The best order of 8 unequal ions in a linear harmonic trap

8 classical particles move on the x axis: 5 of kind A (charge q = 1, trap energy 0.5x² − 0.1x) and 3 of kind B (charge q = 3, trap energy 1.5x²). A pair at distance r adds qq′/r. Find the order in the ground state, and enclose its energy E₀.

Bounds, including the cost of other orders, are rounded outwards (lower ones down, upper ones up), and the closest rival's energy down and its slack up. Percentages come from the printed bounds.

In a fixed order each pair energy is convex in x′ − x, so it lies above its tangent at trial positions, a constant force qq′/r². The particles then decouple. With G the net force on one from the others and the linear term, minimizing kx²/2 − Gx, where k = q, gives E ≥ E_trial − Σ (kx − G)²/(2k) for that whole order. Take ABBBAAAA at −3.042, −1.888, −0.628, 0.552, 1.413, 2.005, 2.635, 3.381. For each later particle, a row gives the distance, the pair energy and the force on that particle.
A₁ | 1.154, 2.599653, 2.2527 | 2.414, 1.242751, 0.5148 | 3.594, 0.834725, 0.2323 | 4.455, 0.224467, 0.0504 | 5.047, 0.198138, 0.0393 | 5.677, 0.176149, 0.031 | 6.423, 0.15569, 0.0242
B₂ | 1.26, 7.142857, 5.6689 | 2.44, 3.688525, 1.5117 | 3.301, 0.908816, 0.2753 | 3.893, 0.770614, 0.1979 | 4.523, 0.663277, 0.1466 | 5.269, 0.569368, 0.1081
B₃ | 1.18, 7.627119, 6.4637 | 2.041, 1.469868, 0.7202 | 2.633, 1.139385, 0.4327 | 3.263, 0.919399, 0.2818 | 4.009, 0.748316, 0.1867
B₄ | 0.861, 3.484321, 4.0468 | 1.453, 2.064694, 1.421 | 2.083, 1.44023, 0.6914 | 2.829, 1.060445, 0.3748
A₅ | 0.592, 1.689189, 2.8534 | 1.222, 0.818331, 0.6697 | 1.968, 0.50813, 0.2582
A₆ | 0.63, 1.587302, 2.5195 | 1.376, 0.726744, 0.5282
A₇ | 0.746, 1.340483, 1.7969
particle | G | kx | slack
A₁ | −3.0447 | −3.042 | 3.6×10⁻⁶
B₂ | −5.6558 | −5.664 | 1.1×10⁻⁵
B₃ | −1.9014 | −1.884 | 5.0×10⁻⁵
B₄ | 1.6737 | 1.656 | 5.2×10⁻⁵
A₅ | 1.4114 | 1.413 | 1.3×10⁻⁶
A₆ | 1.9966 | 2.005 | 3.5×10⁻⁵
A₇ | 2.6431 | 2.635 | 3.3×10⁻⁵
A₈ | 3.3771 | 3.381 | 7.6×10⁻⁶
The rows' pair energies sum to 5.431573 + 13.743457 + 11.904087 + 8.04969 + 3.01565 + 2.314046 + 1.340483, and the trap adds 22.578620. The minimum for ABBBAAAA is therefore in [68.37741, 68.37761].

trial for ABBBAAAA | lower | upper | gap/E₀
equal spacing 0.9 from −2.55, matched to the equilibrium | 44 | 73 | 42%
equilibrium rounded to 0.1 | 67.52 | 68.44 | 1.3%
equilibrium rounded to 0.01 | 68.364 | 68.379 | 0.022%
equilibrium rounded to 0.001 | 68.37741 | 68.37761 | 0.00029%

The closest rival, AABBBAAA, taken at −3.153, −2.379, −1.4, −0.19, 0.999, 1.912, 2.567, 3.326, has the unbalanced forces −0.002, 0.003, −0.003, 0.002, −0.003, 0.002, 0.005, −0.004, so it can't go below its energy less its slack, 68.38074 − 0.00004 = 68.3807. Certifying all 56 orders at their equilibria, in interval arithmetic, took 0.1 s. The table has the lowest 14 and the highest two.
rank | order | spacings | E, at least
1 | ABBBAAAA | 1.15, 1.26, 1.18, 0.86, 0.59, 0.63, 0.75 | 68.377591
2 | AABBBAAA | 0.77, 0.98, 1.21, 1.19, 0.91, 0.66, 0.76 | 68.38074
3 | ABBABAAA | 1.15, 1.25, 0.85, 0.84, 0.90, 0.65, 0.75 | 68.532
4 | ABABBAAA | 1.14, 0.90, 0.86, 1.18, 0.91, 0.65, 0.76 | 68.567
5 | AABBABAA | 0.77, 0.98, 1.20, 0.85, 0.86, 0.99, 0.78 | 68.676
6 | AAABBBAA | 0.75, 0.64, 0.89, 1.18, 1.21, 1.00, 0.79 | 68.788
7 | AABABBAA | 0.77, 0.97, 0.86, 0.84, 1.20, 1.00, 0.79 | 68.804
8 | BABBAAAA | 0.97, 0.89, 1.17, 0.86, 0.59, 0.63, 0.74 | 68.824
9 | BBBAAAAA | 1.34, 1.19, 0.83, 0.56, 0.57, 0.62, 0.74 | 68.848
10 | ABABABAA | 1.14, 0.90, 0.85, 0.84, 0.86, 0.99, 0.78 | 68.872
11 | BBABAAAA | 1.33, 0.86, 0.83, 0.85, 0.59, 0.63, 0.74 | 68.888
12 | ABBAABAA | 1.15, 1.24, 0.82, 0.55, 0.83, 0.98, 0.78 | 68.940
13 | BABABAAA | 0.96, 0.88, 0.84, 0.84, 0.90, 0.65, 0.75 | 68.989
14 | ABAABBAA | 1.13, 0.87, 0.56, 0.82, 1.19, 1.00, 0.78 | 69.102
55 | BAAAABAB | 0.91, 0.55, 0.52, 0.52, 0.79, 0.87, 0.94 | 71.37
56 | BAAAAABB | 0.91, 0.55, 0.51, 0.50, 0.51, 0.79, 1.30 | 71.86
The first equilibrium's energy is at most 68.377592. So 68.377591 ≤ E₀ ≤ 68.377592, and the ground state is ABBBAAAA. Any other order costs at least 0.0031 more, about 0.0045% of E₀.